Ring puckering of 4,4-difluorocyclopentene

Let x measure the puckering of the five-membered ring in 4,4-difluorocyclopentene (SMILES FC1(F)CC=CC1), as mass-weighted distance from planarity along a relaxed path, in units of 2.7 √u Å. In cm⁻¹, on the whole line,

H = −2.31 d²/dx² + V, V = −537.6x² + 432.6x⁴ + 22x⁶.

V was fitted to MP2/def2-TZVP energies for |x| ≤ 1.4 (rms error 0.5 cm⁻¹); the rounded numbers define H. Bound the lowest even and odd levels, E₀ and E₁, and their difference δ. All claims are about this model, not about experiment.

Bounds, including derived ones and any figure marked "at most", are rounded outwards (lower ones down, upper ones up). Widths, ratios and the percentage come from the printed numbers.

V has minima of −162.09 at x = ±0.771, with harmonic quantum 101.8. A tangent to V as a function of x² is an oscillator that lies under it:

V ≈ −162.98 + 1.50346x² + (458.82 + 22x²)(x² − 0.596)².

Dropping the last term gives E₀ ≥ −161.2, from −162.98 + √(2.31·1.50346). That falls short of the best upper bound below by 98% of the zero-point energy, 48.62. The tangent at x² = 0.61 gives E₁ ≥ −153.5, from −170.96 + 3√(2.31·14.7306).

Bazley and Fox keep part of what was dropped: R² ≥ RPR for any projector P. For that take

V = −827.762 + 698.7x² + (489.8 + 22x²)(x² − 1.3)².

Its oscillator has states |n⟩ at −827.762 + 40.1746(2n + 1), and R = x² − 1.3 has ⟨n|R|n⟩ = 0.02875(2n + 1) − 1.3 and ⟨n + 2|R|n⟩ = 0.02875√((n + 1)(n + 2)). The rest of V is 489.8R² + 22(xR)². With P on the first N states of a given parity (in the last square, on x times those), only finitely many levels move. For N = 1, R|0⟩ = −1.271|0⟩ + 0.04066|2⟩ and xR|1⟩ = −0.2058|0⟩ − 0.2704|2⟩ + 0.02388|4⟩, so the even block is

[4.90, −24.09, −0.11; −24.09, −624.47, −0.14; −0.11, −0.14, −466.18],

with lowest eigenvalue at least −625.4; the first unmoved even level is −305.5. The smaller of the two bounds E₀, and is still below the tangent bound. Upper ends in the table are Ritz values in the same N + 2 states.

N | E₀ | E₁ | δ | width/final δ | time
1 | [−626, −65] | [−546, −81] | [−481, 545] | 7800 | 9 ms
2 | [−465, −95] | [−387, −104] | [−292, 361] | 4900 | 7 ms
4 | [−162, −113] | [−118.3, −113.3] | [−6, 49] | 420 | 9 ms
6 | [−113.98, −113.46] | [−113.55, −113.33] | [−0.09, 0.65] | 5.6 | 10 ms
8 | [−113.4749, −113.4719] | [−113.3430, −113.3400] | [0.1289, 0.1349] | 0.045 | 10 ms
10 | [−113.472130, −113.472094] | [−113.340109, −113.340060] | [0.131985, 0.132070] | 0.00064 | 10 ms
12 | [−113.47209888, −113.47209809] | [−113.3400622, −113.3400610] | [0.1320358, 0.1320379] | 1.6×10⁻⁵ | 20 ms

The two brackets separate at N = 8. At N = 4 the lower bound on E₀ is off by at most 49 and the upper one by at most 0.48. The last row also gives E₂ in [−31.314344, −31.314337] and E₃ in [−24.769394, −24.769387]. Since E₀ < V(0) = 0, the ground state of 4,4-difluorocyclopentene dips at planarity; the higher eigenvalues of the last row's matrices show that exactly 4 levels lie below the barrier. The splitting is 3.9583 to 3.9584 GHz. E₃ − E₂ is 50 times δ. The semiclassical estimate 101.8·exp(−5.393)/√(eπ) = 0.158, with the barrier integral at the harmonic level, is 1.20 times δ.

With the same V and other masses, and R chosen afresh for each:

change | kinetic coefficient | N | E₀ | δ | lower end/0.1320358
D for H throughout | 1.81 | 14 | [−118.765, −118.764] | [0.041303, 0.041304] | 0.313
T for H throughout | 1.5 | 14 | [−122.484, −122.483] | [0.015267, 0.015268] | 0.116

Gaps and ratios use the printed bounds unless stated. Intermediate decimals and uncertified values are each rounded from full precision. The final bounds are the row N = 12, and the worked block is the row N = 1.